Three-index conditions on a few orbitals: dinitrogen tetroxide (N₂O₄), (8e, 6o)

The model geometry is planar D2h, with these bond lengths in Å: N1–O1, N1–O2, N2–O3, N2–O4 1.18; N1–N2 1.71. Angle: O1–N1–N2 112°. H is the Coulomb Hamiltonian of 8 electrons in the 6 natural orbitals of a ¹Ag CASSCF/cc-pVDZ solution, with 19 inner orbitals (6 ag, 4 b₃g, 5 b₁u, 4 b₂u) kept full. This finite model is defined by its integrals in double precision, and its lower bounds say nothing about the continuum.

Orbitals (D2h labels; main atomic weights):
1 (b₃u): π(N–O, N–N); N 2p 60%, O 2p 39%
2 (b₂g): π(N–O); N 2p 53%, O 2p 47%
3 (b₁g), 4 (au): nonbonding π; O 2p 99%
5 (b₃u): π*(N–O); O 2p 58%, N 2p 39%
6 (b₂g): π*(N–O, N–N); O 2p 51%, N 2p 46%

The determinant Φ with occupations |222200⟩ lies at −408.0626 hartree. E is H's lowest singlet eigenvalue, in millihartree (mEh) from there, and −E will be called the correlation energy. On which orbitals must T1 and T2′ be imposed to mend the DQG lower bound?

Energy bounds are rounded outwards (lower ones down, upper ones up). The gaps and percentages that follow come from the printed numbers.

⟨H⟩ is linear in the one- and two-electron density matrices (the moments), so its minimum under conditions that every state obeys is a lower bound, here certified in interval arithmetic. The minimizing moments are called the optimum. With annihilators a, occupations n = a†a and their total N, ⟨B†B⟩ ≥ 0 for any linear combination B of monomials aa (D), a†a† (Q) or a†a (G). For aaa (T1) or a†aa (T2), the three-electron terms cancel in ⟨B†B + BB†⟩ ≥ 0. T2′ is ⟨B†B + CC†⟩ ≥ 0, where C is of type a†aa and B adds single annihilators to it. The moments are spin-invariant, and obey the sum rules ⟨X(N − 8)⟩ = ⟨XS_z⟩ = 0 for X = 1 or a†a.

Full CI (33 ¹Ag functions) gives a state Ψ with the leading weights |222200⟩ 0.894, |221111⟩ 0.045, |222020⟩ 0.015, |220220⟩ 0.015, |222002⟩ 0.0093, |220202⟩ 0.0075 and occupations 1.988, 1.987, 1.906, 1.902, 0.120, 0.096. Ψ proves E ≤ −101.7478 and is numerically exact, so a lower bound's gap to that is its own slack. DQG gives E ≥ −102.676 in 0.06 s, a gap of 0.9282 mEh, or 0.91% of the correlation energy.

Restricted to k orbitals, T1 and T2′ are matrices with one row for each operator, or k(2k² − k + 1) spin-adapted rows. The DQG optimum, with (uncertified) occupations 1.987, 1.985, 1.907, 1.901, 0.123, 0.097, violates them by over 10⁻⁵ on 4 of the 15 pairs, 14 of the 20 triples and 15 of the 15 quadruples of orbitals. An eigenvalue is the least value of a condition's mean square over B with coefficients of norm 1. Each line below adds the conditions on one of the most violated sets to DQG, or on all sets of a size at once, as separate matrices.
orbitals | rows | lowest eigenvalue | E ≥ | DQG gap closed
{2,4} | 14 | −0.00028 | −102.675 | 0.1%
{5,6} | 14 | −0.00023 | −102.675 | 0.1%
{3,4,5} | 48 | −0.0013 | −102.666 | 1.1%
{2,3,4} | 48 | −0.0011 | −102.665 | 1.2%
{1,2,4} | 48 | −0.00087 | −102.670 | 0.6%
{1,2,3,4} | 116 | −0.0035 | −102.556 | 13%
{1,2,5,6} | 116 | −0.0027 | −102.458 | 23%
{2,3,4,5} | 116 | −0.0021 | −102.619 | 6.1%
{3,4,5,6} | 116 | −0.0019 | −102.651 | 2.7%
all pairs | 210 | – | −102.675 | 0.1%
all triples | 960 | – | −102.628 | 5.2%
all quadruples | 1740 | – | −102.406 | 29%

Now grow the best of those quadruples, 1 [π(N–O, N–N)], 2 [π(N–O)], 5 [π*(N–O)] and 6 [π*(N–O, N–N)], by adding each time the orbital that exposes the lowest eigenvalue. The DQG optimum violates T2′ on the set. Take B₁ = a†₆↓a₂↑a₁↑, B₂ = a†₁↓a₆↑a₂↑ and B₃ = a†₁↓a₅↑a₁↑ (braces are anticommutators).
rounded mean of | Ψ | DQG
{B₁†, B₁} = n₁↑n₂↑(1−n₆↓) + (1−n₁↑)(1−n₂↑)n₆↓ = n₆↓ + n₁↑n₂↑ − n₁↑n₆↓ − n₂↑n₆↓ | 0.9463 | 0.9523
{B₂†, B₂} = (1−n₁↓)n₂↑n₆↑ + n₁↓(1−n₂↑)(1−n₆↑) | 0.0027 | 0.0017
{B₃†, B₃} = n₁↑(1−n₁↓)n₅↑ + (1−n₁↑)n₁↓(1−n₅↑) | 0.0025 | 0.0010
{B₁†, B₂} = [n₂↑ + (1−n₂↑)]a†₁↑a†₁↓a₆↓a₆↑ = a†₁↑a†₁↓a₆↓a₆↑ | −0.0362 | −0.0435
{B₁†, B₃} = [n₁↑ + (1−n₁↑)]a†₁↓a†₂↑a₆↓a₅↑ = a†₁↓a†₂↑a₆↓a₅↑ | 0.0346 | 0.0326
{B₂†, B₃} = [(1−n₁↓) + n₁↓]a†₂↑a†₆↑a₅↑a₁↑ = a†₂↑a†₆↑a₅↑a₁↑ | −0.0025 | −0.0004
For B = B₁ + 10B₂ − 9B₃, the last column gives ⟨B†B + BB†⟩ = 0.9523 + 100×0.0017 + 81×0.0010 − 20×0.0435 − 18×0.0326 + 180×0.0004 = −0.1815, against 0.5220 in Ψ. With 116 rows on {1,2,5,6} (0.1 s), E ≥ −102.458: 23% of the DQG gap is closed.

Adding orbital 3 or 4 would expose an eigenvalue of −0.00071 or −0.00038, so 3 [nonbonding π] is next. The previous optimum violates T2′ on the enlarged set. Take B₁ = a†₃↓a₆↑a₃↑ and B₂ = a†₅↓a₆↑a₅↑.
rounded mean of | Ψ | optimum
{B₁†, B₁} = n₃↑(1−n₃↓)n₆↑ + (1−n₃↑)n₃↓(1−n₆↑) = n₃↓ − n₃↑n₃↓ + n₃↑n₆↑ − n₃↓n₆↑ | 0.02402 | 0.02732
{B₂†, B₂} = n₅↑(1−n₅↓)n₆↑ + (1−n₅↑)n₅↓(1−n₆↑) | 0.00022 | 0.00031
{B₁†, B₂} = [n₆↑ + (1−n₆↑)]a†₃↑a†₅↓a₅↑a₃↓ = a†₃↑a†₅↓a₅↑a₃↓ | −0.00154 | −0.00338
In the last column the cross term's size exceeds the Cauchy–Schwarz limit √(0.02732×0.00031) = 0.00291. For B = B₁ + 7B₂, ⟨B†B + BB†⟩ = 0.02732 + 49×0.00031 − 14×0.00338 = −0.00481, against 0.01324 in Ψ. With 230 rows on {1,2,3,5,6} (0.2 s), E ≥ −102.423: 27% of the DQG gap is closed.

Orbital 4 [nonbonding π] comes last. The previous optimum violates T2′ on the enlarged set. Take B₁ = a†₃↓a₃↑a₁↑, B₂ = a†₃↓a₄↑a₂↑ and B₃ = a†₂↓a₄↑a₃↑.
rounded mean of | Ψ | optimum
{B₁†, B₁} = n₁↑n₃↑(1−n₃↓) + (1−n₁↑)(1−n₃↑)n₃↓ = n₃↓ + n₁↑n₃↑ − n₁↑n₃↓ − n₃↑n₃↓ | 0.0226 | 0.0241
{B₂†, B₂} = n₂↑(1−n₃↓)n₄↑ + (1−n₂↑)n₃↓(1−n₄↑) | 0.0224 | 0.0224
{B₃†, B₃} = (1−n₂↓)n₃↑n₄↑ + n₂↓(1−n₃↑)(1−n₄↑) | 0.0082 | 0.0058
{B₁†, B₂} = [(1−n₃↓) + n₃↓]a†₁↑a†₃↑a₄↑a₂↑ = a†₁↑a†₃↑a₄↑a₂↑ | −0.0002 | −0.0006
{B₁†, B₃} = −[n₃↑ + (1−n₃↑)]a†₁↑a†₂↓a₄↑a₃↓ = −a†₁↑a†₂↓a₄↑a₃↓ | 0.0084 | 0.0086
{B₂†, B₃} = −[n₄↑ + (1−n₄↑)]a†₂↑a†₂↓a₃↓a₃↑ = −a†₂↑a†₂↓a₃↓a₃↑ | −0.0086 | −0.0089
For B = B₁ − B₂ − 3B₃, the last column gives ⟨B†B + BB†⟩ = 0.0241 + 0.0224 + 9×0.0058 + 2×0.0006 − 6×0.0086 − 6×0.0089 = −0.0051, against 0.0172 in Ψ. With 402 rows on {1,2,3,4,5,6} (0.3 s), E ≥ −101.7592: 99% of the DQG gap is closed, and 0.0114 mEh (0.011% of the correlation energy) is left.

Leaving one orbital out loses part of the full gain, from DQG to T1 and T2′ on all orbitals:
orbital | occupation in Ψ | E ≥ | share of the full gain lost
1 [π(N–O, N–N)] | 1.988 | −102.525 | 84%
2 [π(N–O)] | 1.987 | −102.607 | 92%
3 [nonbonding π] | 1.906 | −102.422 | 72%
4 [nonbonding π] | 1.902 | −102.423 | 72%
5 [π*(N–O)] | 0.120 | −102.468 | 77%
6 [π*(N–O, N–N)] | 0.096 | −102.477 | 78%